Randomly cut springs in a harmonic checkerboard lattice: the zero-point energy

Atoms of mass 1 on the infinite checkerboard lattice (a square lattice with both diagonals in every second square) have one displacement x each. A site has 4 square bonds and 2 diagonal bonds. A bond costs ½K(x_i − x_j)², with K = 1 (square) and 1 (diagonal). Independently, with probability 1/2, each square bond is removed.
Bound the quantum ground-state energy per atom, e, with ħ = 1.

Bounds and ranges, including those in percent, are rounded outwards (lower ends down, upper ends up). Gaps and other percentages come from the printed bounds.

Let ξ = 1 or 0 be the factor on a square bond's stiffness, so that ξ_k = ⟨ξᵏ⟩ = 1/2 for every k ≥ 1. With D the force-constant matrix in mass-weighted coordinates, e = ½ tr √D per atom. This is 1.18614 to 1.18616 if every ξ = 1, and 0.63640 to 0.63674 if every ξ = 0. It is jointly concave in the ξ's and, as a trace norm, jointly convex in their square roots. By Jensen's inequality, the uniform crystal with ξ = 1/2 gives e ≤ 0.967, and that with ξ = 1/4 = ⟨√ξ⟩² gives e ≥ 0.829. Raising one ξ lowers D^(−1/2), and with it the slope of e in any other, so e is also concave in the probability. Two pure domains thus give e ≥ 1/2 × 1.18614 + 1/2 × 0.63640 ≥ 0.911.

At most μ₀ = 1 mode per atom can have ω > 0. The moments μ_k = tr Dᵏ per atom are sums over closed walks on the springs. Staying on one has the weight K(1/m_i + 1/m_j), and stepping to another at the same atom ±K/m. Using one square bond j times brings a factor ξ_j:
μ₁ = 2 + 4ξ₁ = 4
μ₂ = 6 + 16ξ₁ + 8ξ₂ + 12ξ₁² = 21
μ₃ = 20 + 72ξ₁ + 48ξ₂ + 60ξ₁² + 16ξ₃ + 72ξ₁ξ₂ + 24ξ₁³ = 124
μ₄ = 70 + 320ξ₁ + 256ξ₂ + 360ξ₁² + 128ξ₃ + 512ξ₁ξ₂ + 64ξ₁³ + 32ξ₄ + 192ξ₁ξ₃ + 108ξ₂² + 312ξ₁²ξ₂ + 32ξ₁⁴ = 780

Now 2e sums ω over the modes, and μ_k sums ω²ᵏ. By Hölder's inequality, e ≤ ½√(μ₀μ₁) ≤ 1.0000 and e ≥ ½√(μ₁³/μ₂) ≥ 0.8728. Polynomials that are nonnegative for ω ≥ 0 and have no odd power beyond ω, summed over the modes, do better:
(ω − 1.5)²(ω − 2.5)²(ω² + 8ω + 19.75) = ω⁶ − 20.75ω⁴ + 238.1875ω² − 480ω + 277.734375 ≥ 0, so 960e ≤ 277.734375μ₀ + 238.1875μ₁ − 20.75μ₂ + μ₃, or e ≤ 0.9571.
ω(ω − 1.5)²(ω − 2.5)²(316ω³ + 2528ω² + 7201ω + 7680) = 316ω⁸ − 5597ω⁶ + 36387.25ω⁴ − 129135.9375ω² + 108000ω ≥ 0, so 216000e ≥ 129135.9375μ₁ − 36387.25μ₂ + 5597μ₃ − 316μ₄, or e ≥ 0.9257.

Such polynomials with n double roots need the moments up to μ_2n, and the best roots are Gauss nodes. The moments are exact, from an expansion in the fluctuations of ξ with the listed number of terms.
n | μ_2n/μ_(2n−1) | terms | e ≥ | e ≤ | gap/upper bound | seconds from n − 1 to n
2 | 6.29 | 137 | 0.9291 | 0.9564 | 2.9% | 0.002
3 | 6.73 | 1053 | 0.9418 | 0.9513 | 1.0% | 0.005
4 | 6.98 | 7916 | 0.9457 | 0.9500 | 0.45% | 0.02
5 | 7.14 | 57508 | 0.94722 | 0.94946 | 0.24% | 0.2
6 | 7.26 | 410102 | 0.94790 | 0.94924 | 0.14% | 2
7 | 7.34 | 2880553 | 0.94825 | 0.94912 | 0.092% | 22
In all, 0.94825 ≤ e ≤ 0.94912.

The random mixture lies 4.0% to 4.2% above two pure domains. At other probabilities, with n = 6:
probability | μ₁ | μ₂ | e ≥ | e ≤ | excess over domains
0.1 | 5.6 | 37.32 | 1.14152 | 1.14242 | 0.91% to 1.00%
0.25 | 5 | 30.75 | 1.07249 | 1.07355 | 2.2% to 2.4%
0.75 | 3 | 12.75 | 0.80661 | 0.80871 | 4.2% to 4.6%
0.9 | 2.4 | 8.52 | 0.7082 | 0.7123 | 2.3% to 3.1%